A particle in a polyiamond of 24 triangles

·· ·· ·· ▲A ·· ·· ·· ·· ·· ··
▲B ▼C ▲D ▼E ▲F ▼G ▲H ▼I ▲J ▼K
▼L ▲M ▼N ▲O ▼P ▲Q ▼R ▲S ·· ··
·· ·· ·· ▼T ▲U ▼V ▲W ▼X ·· ··

These equilateral triangles of side 1 are joined along their common edges. Bound the lowest eigenvalue λ₁ of the continuum −∇² with hard walls. How much must be known about the higher levels?

Bounds are rounded outwards (lower ones down, upper ones up), and the tabulated levels μ are rounded down and Ritz values up. Gaps come from the printed bounds.

The area is 6√3, so Faber–Krahn gives λ₁ ≥ 1.748. Along the three lattice directions, chord lengths ℓ are at most (5, 4, 3) in E and F; (4, 4, 3) in P and Q; (5, 3, 3) in D, G and H. Each chord costs at least π²/ℓ², |∇ψ|² is 2/3 of the three squared derivatives' sum, and no triangle, listed or not, has a smaller Σ1/ℓ² than the first, so λ₁ ≥ (2π²/3)(1/25 + 1/16 + 1/9) ≥ 1.405.

Crouzeix–Raviart functions are linear on each triangle and match only at edge midpoints. Their lowest level μ obeys μu = 16u − 4s, where s sums u over the other edges of an edge's two triangles. By Collatz–Wielandt, the largest s/u for any positive u on the 28 inner edges bounds μ from below:

edge | u | s | s/u ≤
AE | 33 | 52 + 61 = 113 | 3.425
BC | 13 | 8 + 34 = 42 | 3.231
BL | 8 | 13 + 13 = 26 | 3.250
CD | 34 | 13 + 52 + 53 = 118 | 3.471
DE | 52 | 33 + 34 + 53 + 61 = 181 | 3.481
DN | 53 | 34 + 52 + 37 + 61 = 184 | 3.472
EF | 61 | 33 + 52 + 50 + 77 = 212 | 3.476
FG | 50 | 61 + 77 + 36 = 174 | 3.480
FP | 77 | 61 + 50 + 76 + 80 = 267 | 3.468
GH | 36 | 50 + 27 + 48 = 125 | 3.473
HI | 27 | 36 + 48 + 9 = 93 | 3.445
HR | 48 | 36 + 27 + 65 + 37 = 165 | 3.438
IJ | 9 | 27 + 3 = 30 | 3.334
JK | 3 | 9 | 3.000
LM | 13 | 8 + 37 = 45 | 3.462
MN | 37 | 53 + 13 + 61 = 127 | 3.433
NO | 61 | 53 + 37 + 76 + 46 = 212 | 3.476
OP | 76 | 77 + 61 + 46 + 80 = 264 | 3.474
OT | 46 | 61 + 76 + 23 = 160 | 3.479
PQ | 80 | 77 + 76 + 65 + 60 = 278 | 3.475
QR | 65 | 48 + 80 + 60 + 37 = 225 | 3.462
QV | 60 | 80 + 65 + 33 + 31 = 209 | 3.484
RS | 37 | 48 + 65 + 15 = 128 | 3.460
SX | 15 | 37 + 14 = 51 | 3.400
TU | 23 | 46 + 33 = 79 | 3.435
UV | 33 | 60 + 23 + 31 = 114 | 3.455
VW | 31 | 60 + 33 + 14 = 107 | 3.452
WX | 14 | 15 + 31 = 46 | 3.286

So μ ≥ 16 − 4×209/60 = 31/15, from QV. Liu's bound 1/λ₁ ≤ 1/μ + (0.1893h)² allows for what such functions miss on triangles of side h. With h = 1 it gives λ₁ ≥ 1.924. From above, take a continuous piecewise linear ψ with these values on the lattice with h = 1/2, where dots lie on the wall:

                 ·
               ·   ·
     ·   ·   ·   4   ·   ·   ·   ·   ·   ·   ·
   ·   3   6   9  11  10   8   4   1   0   ·
 ·   2   6  10  15  17  16  10   ·   ·   ·
   ·   3   6  12  17  19  16   8   ·
     ·   ·   ·  10  15  15  11   5   ·
               ·   7   9   8   5   ·
                 ·   ·   ·   ·   ·

With Σψ² = 3528 and Σψψ′ = 8959 over neighbouring pairs, λ₁ ≤ 32(10584 − 8959)/(10584 + 8959) ≤ 2.661. On finer meshes, the same two methods give:

h | edges | μ | lower | upper | gap/upper | time
1/2 | 128 | 2.3469 | 2.298 | 2.651 | 13% | 8 ms
1/4 | 544 | 2.4217 | 2.408 | 2.522 | 4.5% | 20 ms
1/8 | 2240 | 2.448 | 2.444 | 2.483 | 1.6% | 50 ms
1/16 | 9088 | 2.457 | 2.456 | 2.470 | 0.57% | 0.4 s (also bounding λ₂ to λ₅)

The finest mesh also proves λ₂ ≥ ρ = 4.65. For a normalized trial state u of energy Λ < ρ and a field σ with div σ = −Λu, let η² = ∫|σ − ∇u|². Lehmann–Goerisch gives 1/λ₁ ≤ 1/Λ + ρη²/(Λ²(ρ − Λ)).

degree | triangles | η² | lower | upper Λ | gap/upper | time
2 | 96 | 0.0214 | 2.433 | 2.479 | 1.9% | 10 ms
4 | 96 | 0.00452 | 2.4563 | 2.46598 | 0.39% | 20 ms
2 | 192, graded | 0.0037 | 2.4586 | 2.46652 | 0.32% | 20 ms
4 | 288, graded | 2.3×10⁻⁵ | 2.463088 | 2.463137 | 0.0020% | 50 ms

Keep degree 4 without grading, whose lowest Ritz values are 2.4660, 4.673, 7.181 and 7.544. With n states, ρ must bound level n + 1 and exceed the n-th of these.

n | source of ρ | ρ | λ₁ ≥ | gap/2.4660
1 | two equal discs (Krahn–Szegő) | 3.49 | 2.450 | 0.65%
1 | h = 1/2 | 4.26 | 2.455 | 0.45%
1 | h = 1/4 | 4.54 | 2.4561 | 0.40%
1 | h = 1/16 | 4.65 | 2.4563 | 0.39%
2 | h = 1/16 | 7.15 | 2.4590 | 0.28%
4 | h = 1/16 | 10.0 | 2.4599 | 0.25%